Raising a lower bound one operator at a time: 8 electrons in 8 orbitals of the anion [CH-]=C=N with its C1–C2 bond stretched to 2.15 Å

The anion C₂H₂N⁻ (SMILES [CH-]=C=N, with its heavy atoms numbered from the left), with its C1–C2 bond stretched from 1.24 to 2.15 Å. Bond lengths in Å: C2–N 1.29; C1–H4 1.07. We keep 8 electrons in 8 localized RHF/def2-SVP orbitals, and freeze the other 14. Filled in the mean field: 1 = sp(C2), 2 = σ(C1–H4), 3 = π(C1–C2), 4 = sp(C1). Empty: 5 = π*(C1–C2), 6 = π*(C2–N), 7 = σ*(C1–H4), 8 = p(C1).

Let a_p and b_p remove an up and a down electron from orbital p, and E_pq = a_p†a_q + b_p†b_q. Then H = Σ h_pq E_pq + ½ Σ (pq|rs) (E_pq E_rs − δ_qr E_ps) is defined by these rounded integrals, with h_pq = h_qp and (pq|rs) = (qp|rs) = (rs|pq). Any others are set to zero. That can drop small repulsion integrals. With that and the rounding, this H is only a model of the active space. Energies are in millihartree.
h11 = −2610, h22 = −3110, h33 = −2622, h44 = −3000, h55 = −2092, h66 = −1804, h77 = −2325, h88 = −2926, h12 = 16, h13 = −38, h14 = −146, h15 = 24, h16 = −70, h17 = 6, h18 = 153, h23 = −38, h24 = −207, h25 = 8, h26 = −41, h27 = −400, h28 = 4, h34 = −52, h35 = −287, h36 = 6, h37 = −2, h38 = 19, h45 = −1, h46 = 147, h47 = 19, h48 = 109, h56 = 9, h57 = 7, h58 = 14, h67 = −19, h68 = −33, h78 = 16
(11|11) = 616, (11|22) = 229, (11|33) = 311, (11|44) = 301, (11|55) = 483, (11|66) = 477, (11|77) = 241, (11|88) = 337, (22|22) = 685, (22|33) = 396, (22|44) = 393, (22|55) = 237, (22|66) = 184, (22|77) = 627, (22|88) = 474, (33|33) = 424, (33|44) = 438, (33|55) = 310, (33|66) = 256, (33|77) = 408, (33|88) = 448, (44|44) = 593, (44|55) = 293, (44|66) = 248, (44|77) = 441, (44|88) = 525, (55|55) = 488, (55|66) = 454, (55|77) = 249, (55|88) = 313, (66|66) = 532, (66|77) = 195, (66|88) = 259, (77|77) = 630, (77|88) = 498, (88|88) = 607
(13|13) = 19, (15|15) = 69, (16|16) = 66, (18|18) = 42, (23|23) = 28, (24|24) = 13, (27|27) = 149, (28|28) = 36, (34|34) = 64, (35|35) = 83, (37|37) = 19, (38|38) = 24, (45|45) = 16, (46|46) = 17, (47|47) = 39, (48|48) = 80, (56|56) = 21, (78|78) = 31
(11|17) = 13, (11|18) = 84, (11|26) = −17, (11|27) = 38, (11|28) = −16, (11|35) = −86, (11|46) = 26, (11|47) = −22, (11|48) = −49, (22|18) = −52, (22|24) = 29, (22|26) = 31, (22|35) = 102, (22|46) = −34, (22|47) = 55, (33|18) = −29, (33|24) = 18, (33|27) = 79, (33|34) = 19, (33|35) = 74, (33|46) = −32, (33|48) = −17, (44|16) = 22, (44|18) = −52, (44|27) = 102, (44|35) = 95, (44|46) = −61, (44|47) = −47, (44|67) = 18, (44|78) = 25, (55|18) = 58, (55|26) = −13, (55|27) = 42, (55|35) = −74, (55|46) = 18, (55|47) = −14, (55|48) = −28, (66|16) = 15, (66|18) = 69, (66|26) = −20, (66|27) = 27, (66|35) = −87, (66|46) = 36, (66|47) = −21, (66|48) = −28, (77|18) = −55, (77|24) = 20, (77|26) = 28, (77|27) = 13, (77|35) = 105, (77|46) = −42, (77|47) = 36, (88|14) = 13, (88|18) = −58, (88|24) = 28, (88|26) = 12, (88|27) = 117, (88|35) = 93, (88|46) = −47, (88|48) = −30, (88|67) = 13
(13|15) = −33, (13|58) = −12, (14|16) = 12, (14|48) = −20, (15|58) = 19, (16|68) = 18, (18|27) = −16, (18|35) = −47, (18|46) = 19, (23|25) = 13, (23|34) = 22, (23|37) = 18, (24|27) = 20, (24|35) = 12, (24|47) = 16, (25|34) = 12, (27|35) = 29, (27|46) = −13, (27|47) = −13, (27|67) = 13, (28|48) = 31, (28|78) = 28, (34|37) = 14, (34|45) = 30, (35|46) = −29, (47|48) = 13, (48|68) = −12, (48|78) = 21

E₀ is the lowest energy of this finite-basis H for 8 electrons with total spin 0. ⟨H⟩ is linear in the moments γ_pq = ⟨E_pq⟩ and Γ(pq|rs) = ⟨E_pq E_rs⟩ − δ_qr γ_ps, the spin-free one- and two-electron reduced density matrices (RDMs). As H is real, we can take the state to be real, with γ_pq = γ_qp and Γ(pq|rs) = Γ(rs|pq) = Γ(qp|sr). Minimizing ⟨H⟩ over all values of the moments that meet a chosen set of necessary conditions is a semidefinite program, and gives a lower bound (the variational 2-RDM method, or bootstrap).

Our operators are the excitations E_pq, the triplet excitations M_pq = √6 b_p†a_q, the singlet pairs S_pq = b_q a_p + b_p a_q, the triplet pairs T_pq = √6 a_q a_p, the hole pairs S† and T†, and c_p = √2 a_p and c†. The square roots only clear fractions. Averaging a state over all directions of its spin leaves γ and Γ unchanged, so we always do so, for trial states too. Then γ and Γ determine the averages of our operators' products. Normal ordering gives
⟨E_pq†E_rs⟩ = δ_pr γ_qs + Γ(qp|rs)
⟨M_pq†M_rs⟩ = 3δ_pr γ_qs − Γ(qp|rs) − 2Γ(qs|rp)
⟨S_pq†S_rs⟩ = Γ(pr|qs) + Γ(ps|qr)
For holes, add 2δ_pq w_rs + 2δ_rs w_pq − δ_ps w_rq − δ_rq w_ps to each Γ(pq|rs), where w = δ − γ.

The N-representability conditions that we impose are:
- Sum rules, two for the number of electrons and one for the total spin: Σ γ_pp = 8, Σ_r Γ(pq|rr) = 7γ_pq and Σ_r Γ(pr|rq) = −2γ_pq.
- Box bounds: 0 ≤ γ_pp ≤ 2, 0 ≤ Γ(pp|qq) ≤ 4, and any other γ is within ±1 and Γ within ±2.
- ⟨A†A⟩ ≥ 0 for each single operator A above.
- The square O†O has ⟨O†O⟩ ≥ 0 for every real combination O of the operators in a chosen basis, so that their moment matrix ⟨A†B⟩ is positive semidefinite. It has a block for each type of operator, and the constant 1 counts as type E. Complete blocks give the P (S, T), Q (S†, T†) and G (E, M) conditions.

This H is small enough to diagonalize, so we do that first. To make a trial state, we take the main kets of the exact lowest state, and optimize and round their amplitudes. This trial state, which we don't normalize, gives an upper bound. In its kets, pq creates the singlet pair a_p†b_q† + a_q†b_p†, and pp creates a_p†b_p†.
ψ = 100|11 22 33 44⟩ − 16|11 22 44 55⟩ − 13|11 22 38 44⟩ + 13|18 22 35 44⟩ − 12|11 22 35 44⟩ − 10|11 22 33 88⟩ − 8|11 33 44 77⟩ − 8|22 33 44 55⟩ + 7|11 22 33 48⟩ + 7|11 26 33 44⟩ − 7|18 22 33 44⟩ − 6|22 33 44 66⟩ − 5|11 22 36 44⟩ − 5|15 22 33 44⟩ + 5|15 22 38 44⟩ + 5|16 22 33 44⟩ + 4|11 22 33 45⟩ − 4|11 22 44 88⟩ − 4|22 33 44 88⟩ + 3|11 28 33 44⟩ + 3|18 22 44 55⟩ − 2|11 22 33 77⟩ + 2|11 22 35 46⟩ − 2|11 22 35 48⟩ + 2|11 22 37 44⟩ − 2|11 22 48 55⟩ − 2|11 24 33 77⟩ − 2|11 25 33 44⟩ − 2|11 27 35 44⟩ − 2|11 33 44 88⟩ − 2|13 22 44 55⟩ − 2|14 22 33 88⟩ − 2|17 22 33 44⟩ − 2|18 22 33 46⟩ + 2|22 35 44 88⟩ + 2|22 38 44 55⟩ + 2|22 44 55 88⟩ − |11 22 33 55⟩ − |11 22 33 78⟩ − |11 22 34 55⟩ + |11 22 34 58⟩ + |11 22 46 55⟩ + |11 22 55 88⟩ − |11 23 44 58⟩ − |11 26 44 55⟩ + |11 35 44 77⟩ + |11 38 44 77⟩ + |11 44 55 77⟩ − |14 22 33 55⟩ + |14 22 33 58⟩ + |18 22 36 44⟩ − |18 26 33 44⟩ + |18 27 33 44⟩ − |18 35 44 77⟩ + |22 35 44 68⟩
Its energy is U ≈ −12435.899. The orbitals hold 1.91, 1.97, 1.85, 1.96, 0.14, 0.03, 0.02 and 0.12 electrons. By the gap we mean U minus the lower bound, and by a gain or loss a rise or fall of the lower bound. We also solve with complete blocks beforehand, and use that bound and E₀ to judge our progress and decide when to stop.

We start from the 196 operators that come nearest to annihilating ψ, and add 9 by a quick search that, after each solve, takes the candidate with the highest estimated gain per operator. That gives this basis:
Block E: all but the constant, E22, E33, E51, E52, E54, E61, E62, E63, E64, E71, E73, E74, E82, E83 and E84
Block M: all but M51, M52, M53, M54, M61, M62, M63, M64, M71, M72, M73, M74, M81, M82, M83 and M84
Block S: all but S12, S13, S14, S22, S23, S24, S33 and S34
Block S†: all but S55†, S56†, S57†, S58†, S66†, S67†, S68† and S78†
Block T: all but T12, T13, T14, T23, T24 and T34
Block T†: all but T56†, T57†, T58†, T67†, T68† and T78†
Block c: c5, c6, c7, c8
Block c†: c1†, c2†, c3†, c4†
The bound is then −12663.7.

At each step we look for single operators or small groups that would rule out the current minimizer, and shortlist them, mainly by cheap estimates that use ψ. We try each candidate by solving again, and keep the one that raises the bound most per operator. Those that we show or work through are picked afterwards: the winner, and a sample that favours large gains and violations. Choices are made before rounding, and ties or very near ties are broken arbitrarily. Gains, losses and computed bounds follow from the rounded gaps, so a very small gain or loss shows as zero. Moments, matrix entries, weights and other diagnostics are each rounded from unrounded values, so they can disagree in the last digits, or show as zero when small. Numbers are computed in floating point unless they are called proved. Proved bounds are rounded outwards, and the windows between them come from the printed numbers. By the minimizer we mean the optimal moments, taken near their analytic centre if they aren't unique.

The dual solution is a certificate: it writes ⟨H⟩ as the bound plus nonnegative terms, such as weighted squares. A term's slack is its value in ψ, so the slacks add up to the gap and show where the bound, or ψ, falls short. In a tight certificate, an operator's square can therefore have a large weight only if the operator nearly annihilates ψ. A certificate's split into squares isn't unique, so squares that we quote in different places can come from different splits. If a square averages to −v at the minimizer, forcing it up to zero should raise the bound by about kv²/2, where k is its stiffness. A new operator often gains more than that, since it allows other squares too. One extra solve gives the stiffness of every square: 1/k = gᵀ(∇²Φ)⁻¹g, where g is the gradient of that average with respect to the independent moments, and Φ = −μ Σ log det is the interior-point solver's barrier, summed over the blocks and scalar inequalities, at the central path's point with μ = gap/200.

Step 1. The gap is 227.8. We try 25 candidates, and show 10.
Terms with most slack, taking at most one from each block: the square of S55 + 0.96 S11 + 0.94 S66 + 0.56 S18 + … with weight 18 has 45; the square of E66 − 0.8 E35 + 0.78 E55 + 0.7 E46 + … with weight 68 has 44; the square of S22† + 0.53 S44† + 0.44 S24† + 0.33 S88† + … with weight 59 has 25.
(a) The minimizer has Γ(33|55) = 0.73 (0.11 in ψ), Γ(35|35) = −0.69 (−0.28 in ψ; coefficient 83 in ⟨H⟩, counting every term with this moment), γ33 = 1.23 (1.85 in ψ), γ55 = 0.65 and Γ(35|53) = 0.12. For O = M35 − 0.7 M53,
⟨O†O⟩ = [3γ55 − 2Γ(33|55) − Γ(35|53)] + 0.49[3γ33 − 2Γ(33|55) − Γ(35|53)] + 4.2Γ(35|35) = 0.37 + 1.03 − 2.90 = −1.50, against 1.6 in ψ.
Adding M53 would give the enlarged matrix the lowest eigenvalue −1.6, whose eigenvector's square has stiffness 1.4, which suggests a gain of 1.8. It gains 6.5. The new minimizer satisfies this square mainly by moving Γ(35|35) from −0.69 to −0.27.
(b) The minimizer has γ66 = 0.58 (0.03 in ψ), Γ(11|11) = 1.15 (1.85 in ψ), γ11 = 1.55, Γ(11|55) = 0.54, Γ(11|66) = 0.39, Γ(55|55) = 0.35, Γ(55|66) = 0.10 and Γ(66|66) = 0.18. For O = E11 + E66 + 0.8 E55 − 2.3,
⟨O†O⟩ = [γ11 + Γ(11|11)] + [γ66 + Γ(66|66)] + 0.64[γ55 + Γ(55|55)] + 5.29 + 2Γ(11|66) + 1.6Γ(11|55) − 4.6γ11 + 1.6Γ(55|66) − 4.6γ66 − 3.68γ55 = 9.39 (diagonal) − 10.39 (cross terms) = −1.00, against 0.17 in ψ.
Adding the constant would give eigenvalue −0.27 and stiffness 2800, so we expect 102. It gains 104.8.
Gains from other candidates: E22 → 98.9; E74 → 3.8; E84 → 16.7; M61 → 0.6; M84 → 5.4; S33 → 9.9; S55† → 28.2; S58† → 2.0.
We keep the constant.

Step 2. The gap is 123.0. We try 26 candidates, and show 10.
Terms with most slack: the square of E11 + 0.99 E66 + 0.75 E55 − 2.15 + … with weight 133 has 28; the square of S55 + 0.9 S66 + 0.59 S11 + 0.46 S18 + … with weight 30 has 22.
(a) The minimizer has Γ(16|61) = −0.160 (−0.01 in ψ; coefficient 66 in ⟨H⟩), Γ(16|16) = −0.37 (−0.10 in ψ; coefficient 66 in ⟨H⟩), Γ(12|61) = −0.27 (−0.12 in ψ; coefficient 0 in ⟨H⟩), γ11 = 1.83, γ66 = 0.206, Γ(12|16) = 0.011 and Γ(12|21) = −1.77. For O = E16 + 0.6 E21 + 0.3 E61,
⟨O†O⟩ = [γ66 + Γ(16|61)] + 0.36[γ11 + Γ(12|21)] + 0.09[γ11 + Γ(16|61)] + 1.2Γ(12|16) + 0.6Γ(16|16) + 0.36Γ(12|61) = 0.046 + 0.022 + 0.150 + 0.013 − 0.222 − 0.097 = −0.088, against 0.10 in ψ.
Adding E61 would give eigenvalue −0.10 and stiffness 76, so we expect 0.4. It gains 6.0.
(b) The minimizer has Γ(15|15) = −0.51 (−0.14 in ψ; coefficient 69 in ⟨H⟩), Γ(35|35) = −0.66 (−0.28 in ψ; coefficient 83 in ⟨H⟩), Γ(33|33) = 1.47 (1.74 in ψ), γ33 = 1.62, γ55 = 0.34, Γ(11|11) = 1.70, Γ(13|13) = 0.00 and Γ(55|55) = 0.20. For O = S11† + 0.8 S33† + 0.6 S55†,
⟨O†O⟩ = [4 − 4γ11 + 2Γ(11|11)] + 0.64[4 − 4γ33 + 2Γ(33|33)] + 0.36[4 − 4γ55 + 2Γ(55|55)] + 3.2Γ(13|13) + 2.4Γ(15|15) + 1.92Γ(35|35) = 0.08 + 0.29 + 1.09 + 0.00 − 1.22 − 1.27 = −1.03, against 0.60 in ψ.
Adding S55† would give eigenvalue −0.75 and stiffness 22, so we expect 6.2. It gains 16.9.
(c) The minimizer has Γ(37|37) = −0.57 (0.00 in ψ; coefficient 19 in ⟨H⟩), γ77 = 0.08, Γ(33|77) = 0.12 and Γ(37|73) = −0.05. For O = M37 − 0.3 M73,
⟨O†O⟩ = [3γ77 − 2Γ(33|77) − Γ(37|73)] + 0.09[3γ33 − 2Γ(33|77) − Γ(37|73)] + 1.8Γ(37|37) = 0.05 + 0.42 − 1.03 = −0.56, against 0.50 in ψ.
Adding M73 would give eigenvalue −0.60 and stiffness 6.8, so we expect 1.2. It gains 3.3.
Gains from other candidates: E22 → 12.6; E73 → 2.9; E84 → 3.4; M61 → 2.1; M84 → 0.5; S33 → 12.7; T13, T23 and T34 → 0.6.
We keep S55†, which puts a singlet pair into π*(C1–C2). The new certificate has S55† in the square of S11† + 0.44 S33† − 0.37 S15† + 0.34 S55† + …, with weight 29, and its cross terms with S55† supply 40 of the coefficient 69 of Γ(15|15) in ⟨H⟩.

Step 3. The gap is 106.1. We try 26 candidates, and show 9.
(a) The minimizer has Γ(37|37) = −0.44 (0.00 in ψ; coefficient 19 in ⟨H⟩), γ33 = 1.65, γ77 = 0.08, Γ(33|77) = 0.12 and Γ(37|73) = −0.05. For O = M37 − 0.3 M73,
⟨O†O⟩ = [3γ77 − 2Γ(33|77) − Γ(37|73)] + 0.09[3γ33 − 2Γ(33|77) − Γ(37|73)] + 1.8Γ(37|37) = 0.05 + 0.43 − 0.79 = −0.31, against 0.50 in ψ.
Adding M73 would give eigenvalue −0.39 and stiffness 5.1, so we expect 0.4. It gains 1.9.
(b) The minimizer has Γ(22|55) = 0.45 (0.28 in ψ) and Γ(22|22) = 1.80 (1.96 in ψ). For A = E77, B = E11, C = E22 and D = E55,
⟨A†A⟩ = γ77 + Γ(77|77) = 0.096
⟨A†B⟩ = Γ(11|77) = 0.086, ⟨B†B⟩ = γ11 + Γ(11|11) = 3.552
⟨A†C⟩ = Γ(22|77) = 0.005, ⟨B†C⟩ = Γ(11|22) = 3.545, ⟨C†C⟩ = γ22 + Γ(22|22) = 3.675
⟨A†D⟩ = Γ(55|77) = 0.094, ⟨B†D⟩ = Γ(11|55) = 0.348, ⟨C†D⟩ = Γ(22|55) = 0.450, ⟨D†D⟩ = γ55 + Γ(55|55) = 0.33
So O = A − 0.8B + 0.8C − 0.5D has ⟨O†O⟩ = −0.039, against 0.072 in ψ.
Adding E22 would give eigenvalue −0.10 and stiffness 680, so we expect 3.4. It gains 12.3.
(c) The minimizer has Γ(33|33) = 1.52 and Γ(77|77) = 0.02. For O = S77 + 0.3 S33,
⟨O†O⟩ = 2Γ(77|77) + 0.18Γ(33|33) + 1.2Γ(37|37) = 0.04 + 0.27 − 0.53 = −0.22, against 0.34 in ψ.
Adding S33 would give eigenvalue −0.43 and stiffness 15, so we expect 1.4. It gains 5.7.
Gains from other candidates: E33 → 12.3; E64 → 10.7; E84 → 3.6; S66† → 6.7; T13 and T34 → 0.4; T67† → 0.4.
We keep E22, which counts the electrons in σ(C1–H4). To see why E11 and E22 go together, note that E11|11 22 33 44⟩ = E22|11 22 33 44⟩. So this ket of ψ is annihilated by E11 − E22. Its square averages to 0.14 in ψ, against 3.8 for E11 alone. The new certificate has E22 in the square of E77 + 0.96 E22 − 0.5 E11 − 0.94 + …, with weight 84.

Step 4. The gap is 93.8. We try 26 candidates, and show 11.
Slack in each block or other part of the certificate, leaving out any that rounds to zero: E 47, M 10, S 15, S† 20, T 1, T† 1.
(a) The minimizer has Γ(37|37) = −0.39 (0.00 in ψ; coefficient 19 in ⟨H⟩), Γ(33|33) = 1.52, Γ(35|35) = −0.35, Γ(55|55) = 0.08, Γ(57|57) = 0.01 and Γ(77|77) = 0.03. For O = S77 + 0.6 S55 + 0.4 S33,
⟨O†O⟩ = 2Γ(77|77) + 0.72Γ(55|55) + 0.32Γ(33|33) + 2.4Γ(57|57) + 1.6Γ(37|37) + 0.96Γ(35|35) = 0.06 + 0.06 + 0.49 + 0.02 − 0.62 − 0.34 = −0.33, against 0.36 in ψ.
Adding S33 would give eigenvalue −0.36 and stiffness 13, so we expect 0.8. It gains 4.0.
(b) The minimizer has Γ(27|46) = 0.20 (0.00 in ψ; coefficient −26 in ⟨H⟩) and γ44 = 1.78 (1.96 in ψ). For A = E27, B = E24, C = E64 and D = E72,
⟨A†A⟩ = γ77 + Γ(27|72) = 0.047
⟨A†B⟩ = γ47 + Γ(24|72) = 0.003, ⟨B†B⟩ = γ44 + Γ(24|42) = 0.07
⟨A†C⟩ = Γ(27|46) = 0.197, ⟨B†C⟩ = Γ(24|46) = −0.26, ⟨C†C⟩ = γ44 + Γ(46|64) = 1.75
⟨A†D⟩ = Γ(27|27) = −0.28, ⟨B†D⟩ = Γ(24|27) = −0.02, ⟨C†D⟩ = Γ(27|64) = −0.03, ⟨D†D⟩ = γ22 + Γ(27|72) = 1.91
So O = A − 0.5B − 0.2C + 0.1D has ⟨O†O⟩ = −0.033, against 0.067 in ψ.
Adding E64 would give eigenvalue −0.13 and stiffness 26, so we expect 0.2. It gains 11.0.
Gains from other candidates: E51 → 3.2; E54 → 0.4; E73 → 1.4; M61 → 2.3; M61 and M84 → 2.9; M73 → 0.9; M84 → 0.6; S14 → 0.6; S66† → 6.1.
We keep E64, which moves an electron from sp(C1) to π*(C2–N).

Step 5. The gap is 82.8. We try 26 candidates, and show 10.
Terms with most slack: the square of E11 + 0.96 E66 + 0.81 E55 − 1.48 + … with weight 128 has 18; the square of S66 + 0.36 S55 + 0.35 S18 + 0.34 S11 + … with weight 50 has 9.
(a) The minimizer has Γ(16|16) = −0.38 (−0.10 in ψ; coefficient 66 in ⟨H⟩), Γ(16|61) = −0.105 (−0.01 in ψ; coefficient 66 in ⟨H⟩), γ11 = 1.84, γ66 = 0.155, Γ(12|16) = 0.004, Γ(12|21) = −1.79 and Γ(12|61) = −0.24. For O = E16 + 0.6 E21 + 0.3 E61,
⟨O†O⟩ = [γ66 + Γ(16|61)] + 0.36[γ11 + Γ(12|21)] + 0.09[γ11 + Γ(16|61)] + 1.2Γ(12|16) + 0.6Γ(16|16) + 0.36Γ(12|61) = 0.050 + 0.018 + 0.156 + 0.005 − 0.228 − 0.086 = −0.085, against 0.10 in ψ.
Adding E61 would give eigenvalue −0.10 and stiffness 150, so we expect 0.8. It gains 7.9.
(b) The minimizer has Γ(16|16) = −0.38 (−0.10 in ψ; coefficient 66 in ⟨H⟩) and Γ(11|11) = 1.75 (1.85 in ψ). For A = S11† and B = S66†,
⟨A†A⟩ = 4 − 4γ11 + 2Γ(11|11) = 0.143
⟨A†B⟩ = 2Γ(16|16) = −0.768, ⟨B†B⟩ = 4 − 4γ66 + 2Γ(66|66) = 3.56
So O = A + 0.2B has ⟨O†O⟩ = −0.022, against 0.12 in ψ.
Adding S66† would give eigenvalue −0.18 and stiffness 34, so we expect 0.6. It gains 7.0.
(c) The minimizer has Γ(37|37) = −0.40 (0.00 in ψ; coefficient 19 in ⟨H⟩), Γ(33|33) = 1.52, Γ(35|35) = −0.35, Γ(55|55) = 0.08, Γ(57|57) = 0.01 and Γ(77|77) = 0.03. For O = S77 + 0.6 S55 + 0.4 S33,
⟨O†O⟩ = 2Γ(77|77) + 0.72Γ(55|55) + 0.32Γ(33|33) + 2.4Γ(57|57) + 1.6Γ(37|37) + 0.96Γ(35|35) = 0.06 + 0.06 + 0.49 + 0.02 − 0.64 − 0.34 = −0.35, against 0.36 in ψ.
Adding S33 would give eigenvalue −0.36 and stiffness 14, so we expect 0.9. It gains 4.4.
Gains from other candidates: E51 → 3.4; M51 → 0.7; M53 → 0.3; M64 → 1.8; M73 → 1.1; S78† → 1.3; T13, T23 and T34 → 0.3.
We keep E61, which moves an electron from sp(C2) to π*(C2–N).

Step 6. The gap is 74.9. We try 27 candidates, and show 12.
(a) The minimizer has Γ(37|37) = −0.37 (0.00 in ψ; coefficient 19 in ⟨H⟩), Γ(33|33) = 1.54, Γ(35|35) = −0.36, Γ(55|55) = 0.08, Γ(57|57) = 0.01 and Γ(77|77) = 0.03. For O = S77 + 0.7 S55 + 0.4 S33,
⟨O†O⟩ = 2Γ(77|77) + 0.98Γ(55|55) + 0.32Γ(33|33) + 2.8Γ(57|57) + 1.6Γ(37|37) + 1.12Γ(35|35) = 0.06 + 0.08 + 0.49 + 0.03 − 0.59 − 0.40 = −0.33, against 0.34 in ψ.
Adding S33 would give eigenvalue −0.31 and stiffness 13, so we expect 0.6. It gains 3.9.
(b) The minimizer has Γ(11|11) = 1.74 (1.85 in ψ) and Γ(15|15) = −0.24 (−0.14 in ψ; coefficient 69 in ⟨H⟩). For A = S11†, B = S35†, C = S55† and D = S66†,
⟨A†A⟩ = 4 − 4γ11 + 2Γ(11|11) = 0.141
⟨A†B⟩ = 2Γ(13|15) = 0.009, ⟨B†B⟩ = 2 − γ33 − γ55 + Γ(33|55) + Γ(35|53) = 0.31
⟨A†C⟩ = 2Γ(15|15) = −0.486, ⟨B†C⟩ = −2γ35 + 2Γ(35|55) = 0.450, ⟨C†C⟩ = 4 − 4γ55 + 2Γ(55|55) = 3.15
⟨A†D⟩ = 2Γ(16|16) = −0.475, ⟨B†D⟩ = 2Γ(36|56) = −0.02, ⟨C†D⟩ = 2Γ(56|56) = 0.07, ⟨D†D⟩ = 4 − 4γ66 + 2Γ(66|66) = 3.60
So O = A − 0.3B + 0.2C + 0.1D has ⟨O†O⟩ = −0.014, against 0.059 in ψ.
Adding S66† would give eigenvalue −0.046 and stiffness 19, so we expect less than 0.1. It gains 1.2.
Gains from other candidates: E51 → 2.3; E73 → 1.4; E84 → 3.3; M51, M54 and M83 → 1.5; M53 → 0.2; M64 → 1.5; M72 → 1.1; M73 → 0.9; M74 → 0.4; S22 → 1.4.
We keep S33, which takes a singlet pair from π(C1–C2). Note that S55|11 22 44 55⟩ = S33|11 22 33 44⟩. These kets have amplitudes −16 and 100 in ψ, so they cancel in S55 + 0.16 S33. Its square averages to 0.034 in ψ, against 0.12 for S55 alone.

Step 7. The gap is 71.0. We try 29 candidates, and show 11.
(a) The minimizer has Γ(15|51) = −0.224 (−0.11 in ψ; coefficient 69 in ⟨H⟩), γ11 = 1.83, γ15 = −0.09, γ55 = 0.259, Γ(11|11) = 1.72, Γ(11|15) = −0.102 and Γ(15|15) = −0.236. For O = E15 + 0.15 E51 + 0.06 E11,
⟨O†O⟩ = [γ55 + Γ(15|51)] + 0.0225[γ11 + Γ(15|51)] + 0.0036[γ11 + Γ(11|11)] + 0.3Γ(15|15) + 0.12[γ15 + Γ(11|15)] + 0.018Γ(11|15) = 0.0350 + 0.0361 + 0.0128 − 0.0708 − 0.0230 − 0.0018 = −0.0117, against 0.018 in ψ.
Adding E51 would give eigenvalue −0.060 and stiffness 27, so we expect less than 0.1. It gains 2.1.
(b) The minimizer has Γ(27|27) = −0.29 (−0.15 in ψ; coefficient 149 in ⟨H⟩) and Γ(27|48) = −0.15 (0.00 in ψ; coefficient 0 in ⟨H⟩). For A = E27, B = E28, C = E72 and D = E84,
⟨A†A⟩ = γ77 + Γ(27|72) = 0.0517
⟨A†B⟩ = γ78 + Γ(27|82) = −0.010, ⟨B†B⟩ = γ88 + Γ(28|82) = 0.041
⟨A†C⟩ = Γ(27|27) = −0.289, ⟨B†C⟩ = Γ(27|28) = 0.049, ⟨C†C⟩ = γ22 + Γ(27|72) = 1.92
⟨A†D⟩ = Γ(27|48) = −0.150, ⟨B†D⟩ = Γ(28|48) = −0.12, ⟨C†D⟩ = Γ(27|84) = 0.03, ⟨D†D⟩ = γ44 + Γ(48|84) = 1.67
So O = A + 0.3B + 0.14C + 0.1D has ⟨O†O⟩ = −0.0094, against 0.032 in ψ.
Adding E84 would give eigenvalue −0.069 and stiffness 20, so we expect less than 0.1. It gains 3.2.
Gains from other candidates: E54 → 0.4; M51 → 0.3; M51, M54 and M83 → 1.0; M61 → 0.5; M71 → 0.2; M72 → 1.0; M84 → 0.7; S66† → 1.2; T67† → 0.2.
We keep E84, which moves an electron from sp(C1) to p(C1).

Step 8. The gap is 67.8. We try 30 candidates, and show 6.
The off-diagonal moments that lower the minimizer's energy most, relative to ψ, are Γ(27|27) = −0.28 (−0.15 in ψ; coefficient 149 in ⟨H⟩), γ14 = 0.09 (0.03 in ψ; coefficient −292 in ⟨H⟩) and γ24 = 0.04 (0.00 in ψ; coefficient −414 in ⟨H⟩).
add | lowest eigenvector of the enlarged matrix | eigenvalue −v | eigenvector's square in ψ | k | kv²/2 | gain
E74 | 0.5 E47 − 0.5 E27 + 0.3 E48 + 0.1 E74 + … | −0.028 | 0.038 | 190 | 0.1 | 2.5
M51 | 0.5 M38 − 0.4 M15 + 0.3 M85 + 0.2 M51 + … | −0.12 | 0.081 | 2.8 | <0.1 | 0.2
M74, M82, M84 | 0.5 M48 + 0.4 M47 + 0.4 M28 + 0.3 M86 + … | −0.12 | 0.13 | 17 | 0.1 | 2.7
M82 | 0.5 M86 + 0.3 M48 − 0.3 M22 − 0.1 M82 + … | −0.051 | 0.077 | 6.8 | <0.1 | 0.5
S22 | 0.8 S77 + 0.3 S88 + 0.2 S22 − 0.1 S48 + … | −0.071 | 0.059 | 14 | <0.1 | 2.2
T67† | 0.9 T27† + 0.3 T47† − 0.1 T26† + 0.1 T67† + … | −0.015 | 0.035 | 150 | <0.1 | 0.1
We keep E74, which moves an electron from sp(C1) to σ*(C1–H4).

Step 9. The gap is 65.3. We try 28 candidates, and show 7.
add | eigenvector | −v | in ψ | k | kv²/2 | gain
E51 | 0.7 E15 − 0.4 E31 + 0.4 E58 + 0.2 E51 + … | −0.055 | 0.037 | 34 | 0.1 | 1.9
M51 | 0.5 M38 − 0.4 M15 + 0.3 M85 + 0.2 M51 + … | −0.12 | 0.077 | 3.2 | <0.1 | 0.3
M83 | 0.4 M15 − 0.3 M13 − 0.3 M47 + 0.2 M83 + … | −0.093 | 0.085 | 2.6 | <0.1 | 0.3
S22 | 0.8 S77 + 0.3 S88 − 0.2 S78 + 0.2 S22 + … | −0.071 | 0.055 | 13 | <0.1 | 1.8
S66† | 0.8 S11† − 0.2 S35† + 0.2 S34† + 0.1 S66† + … | −0.047 | 0.067 | 31 | <0.1 | 1.2
T13 | 0.6 T35 + 0.5 T38 − 0.4 T15 − 0.2 T13 + … | −0.041 | 0.061 | 17 | <0.1 | 0.1
T67† | 0.8 T27† − 0.3 T28† + 0.3 T47† + 0.09 T67† + … | −0.020 | 0.036 | 400 | 0.1 | 0.2
We keep E51, which moves an electron from sp(C2) to π*(C1–C2).
A wider check afterwards shows that we missed E62, which would have gained 3.1.

Step 10. The gap is 63.4. We try 28 candidates, and show 9.
add | eigenvector | −v | in ψ | k | kv²/2 | gain
M51 | 0.5 M38 − 0.3 M15 + 0.3 M85 + 0.2 M51 + … | −0.089 | 0.057 | 10 | <0.1 | 0.5
M51, M54, M83 | 0.5 M15 − 0.4 M38 − 0.3 M45 − 0.2 M33 + … | −0.15 | 0.090 | 2.4 | <0.1 | 1.2
M61 | 0.5 M16 + 0.4 M48 − 0.3 M11 − 0.2 M61 + … | −0.060 | 0.080 | 22 | <0.1 | 0.5
M83 | 0.4 M13 − 0.4 M15 + 0.3 M47 − 0.2 M83 + … | −0.092 | 0.075 | 5.4 | <0.1 | 0.6
S14 | 0.5 S55 + 0.3 S77 + 0.3 S88 − 0.2 S14 + … | −0.060 | 0.070 | 230 | 0.4 | 1.1
S22 | 0.8 S77 + 0.3 S88 − 0.2 S78 + 0.2 S22 + … | −0.068 | 0.053 | 12 | <0.1 | 1.9
S66† | 0.8 S11† + 0.2 S16† − 0.2 S35† + 0.1 S66† + … | −0.041 | 0.055 | 30 | <0.1 | 1.1
T12 | 0.7 T27 + 0.6 T16 − 0.2 T18 − 0.08 T12 + … | −0.020 | 0.020 | 190 | <0.1 | 0.5
T58† | 0.6 T15† + 0.5 T35† − 0.3 T38† + 0.2 T58† + … | −0.075 | 0.033 | 19 | 0.1 | 1.0
We keep S22, which takes a singlet pair from σ(C1–H4). Note that S77|11 33 44 77⟩ = S22|11 22 33 44⟩. These kets have amplitudes −8 and 100 in ψ, so they cancel in S77 + 0.08 S22. Its square averages to 0.0057 in ψ, against 0.027 for S77 alone. The new certificate has S22 in the square of S77 + 0.21 S88 + 0.14 S22 − 0.09 S27 + …, with weight 54, and its cross terms with S22 supply 31 of the coefficient 149 of Γ(27|27) in ⟨H⟩.

Step 11. The gap is 61.5. We try 27 candidates, and show 6.
Slack by part: E 39, M 6, S 6, S† 9, T 1, T† 1.
add | eigenvector | −v | in ψ | k | kv²/2 | gain
E62 | 0.4 E66 − 0.4 E22 + 0.3 E11 − 0.1 E62 + … | −0.026 | 0.026 | 29 | <0.1 | 3.4
M51 | 0.5 M38 − 0.3 M15 + 0.3 M85 + 0.2 M51 + … | −0.087 | 0.056 | 10 | <0.1 | 0.4
M83 | 0.4 M13 − 0.4 M15 + 0.3 M36 − 0.2 M83 + … | −0.10 | 0.081 | 4.2 | <0.1 | 0.5
S14 | 0.6 S55 + 0.3 S88 + 0.3 S77 − 0.2 S14 + … | −0.054 | 0.058 | 230 | 0.3 | 0.9
S66† | 0.8 S11† + 0.2 S16† + 0.2 S26† + 0.1 S66† + … | −0.038 | 0.053 | 71 | 0.1 | 1.0
T13 | 0.5 T38 + 0.4 T35 − 0.4 T15 − 0.2 T13 + … | −0.041 | 0.058 | 33 | <0.1 | 0.2
We keep E62, which moves an electron from σ(C1–H4) to π*(C2–N).

In tables, O combines the new operators, and perhaps some already in the basis, so that its square has a negative average at the minimizer.

Steps 12 to 21, showing only what we keep:
step | gap | add | O | ⟨O†O⟩ | in ψ | gain
12 | 58.1 | S66† | S11† + 0.1 S55† + 0.1 S66† + 0.07 S88† | −0.026 | 0.022 | 1.7
13 | 56.4 | E83 | E13 − 0.8 E23 − 0.5 E85 − 0.4 E86 − 0.2 E83 | −0.034 | 0.054 | 1.1
14 | 55.3 | E63 | (no short one found with round coefficients and a sizeable violation) | – | – | 1.2
15 | 54.1 | S78† | S44† + 0.8 S48† − 0.3 S22† + 0.2 S35† + 0.2 S78† + 0.2 S88† | −0.018 | 0.083 | 1.1
16 | 53.0 | E71 | (no short one found with round coefficients and a sizeable violation) | – | – | 1.1
17 | 51.9 | S14 | S55 − 0.3 S35 + 0.2 S18 + 0.16 S33 + 0.14 S11 − 0.1 S14 | −0.016 | 0.032 | 1.1
18 | 50.8 | S24 | S88 − 0.5 S46 − 0.5 S55 − 0.3 S48 + 0.2 S24 + 0.1 S44 | −0.033 | 0.085 | 1.0
19 | 49.8 | E82 | (no short one found with round coefficients and a sizeable violation) | – | – | 1.0
20 | 48.8 | M72 | M27 + 0.3 M35 − 0.3 M46 + 0.3 M55 − 0.13 M72 | −0.025 | 0.035 | 0.9
21 | 47.9 | E52 | E37 + 0.2 E32 + 0.2 E38 + 0.1 E43 − 0.1 E52 | −0.0086 | 0.014 | 0.6

At steps 13 and 21 we also tried adding many operators at once and pruning them, but got no better small group. With 21 operators added, the bound is −12483.2 and the gap is 47.3. We stop here to keep the program small.

To judge what completing one block would gain, we can add up kv²/2 over the negative eigenvectors that it would have at the last minimizer:
block | lowest eigenvalue | Σ kv²/2 | gain
E | −0.022 | <0.1 | 0.9
M | −0.18 | 0.9 | 4.3
S | −0.062 | 0.2 | 1.2
S† | −0.057 | 0.4 | 1.6
T | −0.032 | 0.1 | 0.5
T† | −0.046 | 0.3 | 1.4
Completing every block, which gives all of P, Q and G, would leave a gap of 39.9. Adding the T1 and T2 conditions as well, ⟨O†O + OO†⟩ ≥ 0 for every cubic O, would leave 12.33.

A cheaper search takes the candidate with the highest score per operator at each step, without trying the others. Let −v be the lowest eigenvalue that the candidate's block would have at the minimizer, and s the average in ψ of that eigenvector's square. To offset the factors √6, we divide the violations in blocks M, T and T† by 3 before comparing them. From the same start, each score picks up to 13 operators, and stops sooner if it finds no candidate that fits. These are its picks, and the gap after each:
By the violation v: S33 → 217.9; E22 → 118.8; S55† → 106.6; E33 → 89.8; S66† → 84.2; E64 → 71.8; S58† → 71.6; E51 → 69.0; S14 → 67.8; E84 → 64.7; S22 → 62.9; S24 → 60.9; S34 → 60.4.
By the relative violation v/(v + s): E22 → 128.9; E33 → 110.4; T58† → 109.6; S55† → 93.5; S33 → 89.5; M51 → 88.3; E51 → 85.3; S34 → 84.9; E61 → 78.8; M83 → 78.6; E83 → 77.5; E64 → 65.6; S22 → 63.5.
By their product v²/(v + s): E22 → 128.9; S33 → 118.8; S55† → 106.6; E33 → 89.8; S66† → 84.2; E64 → 71.8; S58† → 71.6; E83 → 69.8; S22 → 67.7; S24 → 66.1; S68† → 64.9; S14 → 63.3; E84 → 60.3.
By the estimate kv²/2, capped at gap × v/(v + s): the constant → 123.0; S55† → 106.1; E22 → 93.8; S33 → 89.8; S66† → 84.2; E64 → 71.8; S22 → 69.6; E61 → 67.6; S14 → 66.4; T67† → 65.7; E84 → 62.7; S24 → 60.6; S67† → 59.9.
The search above left 55.3 after 13 operators.

The sum-of-squares certificate for the conditions that we chose, rounded to rational numbers and verified in exact arithmetic, proves E₀ ≥ −12483.2. These are some of its main squares:
weight | operator | slack
241 | E27 − 0.31 E22 − 0.27 E77 + 0.63 + … | 2.9
153 | E66 + 0.92 E11 + 0.75 E55 − 1.57 + … | 10.8
118 | E77 + 0.99 E22 + 0.25 E42 − 2.24 + … | 1.2
96 | M44 + 0.86 M11 + 0.85 M66 + 0.83 M55 + … | 1.1
58 | S44† + 0.52 S24† + 0.31 S27† + 0.28 S33† + … | 2.8
18 | M11 + 0.7 M88 + 0.58 M33 − 0.54 M47 + … | 0.7
Since E27 takes an electron from the nearly empty σ*(C1–H4), it nearly annihilates ψ, and its square averages to only 0.016 there.

With the trial state, we have proved −12483.2 ≤ E₀ ≤ −12435.8, a window of 47.4. Our earlier diagonalization gave E₀ ≈ −12445.2, so the lower bound is off by 38.0 and the upper by 9.4.